Closed-form bounds for a C₂₄H₁₈ hydrocarbon with four hexagons in the Hubbard model

The molecule is C₂₄H₁₈, with the SMILES C(C1=CC=CC=C1)=C1C=CC2=CC=CC=C2C1=CC1=CC=CC=C1. Its 24 carbons, numbered in that order, have one π orbital each, and the 27 bonds are 1–2–…–7, 8–9–…–24, 1–8, 2–7, 8–17, 11–16 and 19–24. The Hamiltonian is H = −t Σ hᵢⱼ + U Σ nᵢ↑nᵢ↓, where hᵢⱼ = Σσ (c†ᵢσ cⱼσ + h.c.) hops along a bond. Here t = 1 and U = 8, so energies are in units of t.

We bracket E₀, the lowest energy of this finite lattice model with 24 π electrons, from the bond graph and its spectrum. Working figures are rounded, while bounds come from interval arithmetic.

Bounds are rounded outwards (lower ones down, upper ones up), and working figures to the nearest. Gaps and percentages come from the printed bounds.

The graph is bipartite, with the 12 atoms 1, 3, 5, 7, 9, 11, 13, 15, 17, 19, 21 and 23 on one sublattice and 12 on the other, so by Lieb's theorem the ground state has spin 0. Its adjacency matrix A has no zero eigenvalues, and the eigenvalues are ±x, where y = x² solves y¹² − 27y¹¹ + 315y¹⁰ − … + 64 = 0. So x = 2.4400, 2.1351, 2.1089, 1.7808, 1.4724, 1.3363, 1.1539, 1 (three times), 0.7224 and 0.2493. Dropping the repulsion gives E₀ ≥ −2Σx ≥ −32.799.

Langer and Mattis's bound splits H − 48 by spin, into two copies of Tσ + 2Σsᵢ(nᵢσ − ½), where Tσ is one spin's hopping and sᵢ = 2nᵢ,−σ − 1 = ±1 is conserved. With s the diagonal matrix of those signs, each is at least −½tr√(A² + 4 − 2(As + sA)). Changing sign on one sublattice reverses only the last term, so by concavity it can be dropped:
E₀ ≥ 48 − tr√(A² + 4) ≈ 48 − 2(3.1549 + 2.9255 + 2.9065 + 2.6779 + 2.4835 + 2.4053 + 2.3090 + 3×2.2361 + 2.1265 + 2.0155) = −11.4258, and the certified bound is E₀ ≥ −11.426.

Counting closed walks avoids the eigenvalues. From tr A² = 54, Jensen's inequality gives E₀ ≥ 48 − 24√(9/4 + 4) ≥ −12.000. The graph has 27 bonds, 36 two-bond paths, 48 three-bond paths, six three-armed stars and four 6-cycles, so tr A⁴ = 2×27 + 4×36 = 198 and tr A⁶ = 2×27 + 12×36 + 6×48 + 12×6 + 12×4 = 894. The Gauss rule with these moments of y = x² has nodes at the roots of 51y² − 299y + 252, 1.0204 and 4.8423, with weights 16.2787 and 7.7213. It can only overestimate √(y + 4), whose fourth derivative is negative, so E₀ ≥ −11.435, which recovers 98% of the 0.574 that Jensen lost.

For upper bounds, let the two spins fill the negative levels of −A with opposite staggered potentials ±Δ. At Δ = 3.7, with ω = √(x² + Δ²), each eigenvalue ±x contributes −x²/ω to the hopping energy and Δ/ω to the total staggered moment.

x | eigenvalues | ω | x²/ω | Δ/ω
2.4400 | 2 | 4.4321 | 1.3433 | 0.8348
2.1351 | 2 | 4.2718 | 1.0672 | 0.8661
2.1089 | 2 | 4.2588 | 1.0443 | 0.8688
1.7808 | 2 | 4.1062 | 0.7723 | 0.9011
1.4724 | 2 | 3.9822 | 0.5444 | 0.9291
1.3363 | 2 | 3.9339 | 0.4539 | 0.9405
1.1539 | 2 | 3.8758 | 0.3435 | 0.9546
1.0000 | 6 | 3.8328 | 0.2609 | 0.9654
0.7224 | 2 | 3.7699 | 0.1384 | 0.9815
0.2493 | 2 | 3.7084 | 0.0168 | 0.9977

The hopping energy is −13.0136, and the moment per atom is m = 0.93087. Each atom's double occupancy is (1 − mᵢ²)/4, and uneven moments only lower the total, so this spin-density wave's repulsion is at most 48(1 − m²) ≈ 6.4071, and E₀ ≤ −6.606. A self-consistent unrestricted determinant reaches −6.613, with |n↑ − n↓| = 0.94 (1, 3, 4, 5, 6, 7, 9, 10, 12, 13, 14, 15, 18, 20, 21, 22, 23, 24) and 0.91 (2, 8, 11, 16, 17, 19) on the atoms in brackets.

A product of singlets puts the six-electron ground state on the hexagons {2, 3, 4, 5, 6, 7}, {11, 12, 13, 14, 15, 16} and {19, 20, 21, 22, 23, 24} (at most −2.0481 each) and the two-electron one on 1–8, 9–10 and 17–18 (4 − √20 = −0.4721 each). The other six bonds average to zero, so E₀ ≤ −7.560.

With the product of singlets, −11.426 ≤ E₀ ≤ −7.560, a gap of 51% of that state's binding energy from separate atoms. Redoing the closed-form constructions at other U, with Δ retuned (to 0, the free determinant, for U ≤ 1), gives:

U | E₀ ≥ | ≤ spin-density wave | ≤ product of singlets | gap to the best of these
0.5 | −29.992 | −29.798 | −27.122 | 0.65%
1 | −27.536 | −26.798 | −24.487 | 2.8%
2 | −23.463 | −20.802 | −19.936 | 13%
4 | −17.708 | −12.474 | −13.491 | 31%
16 | −6.410 | −3.356 | −3.919 | 64%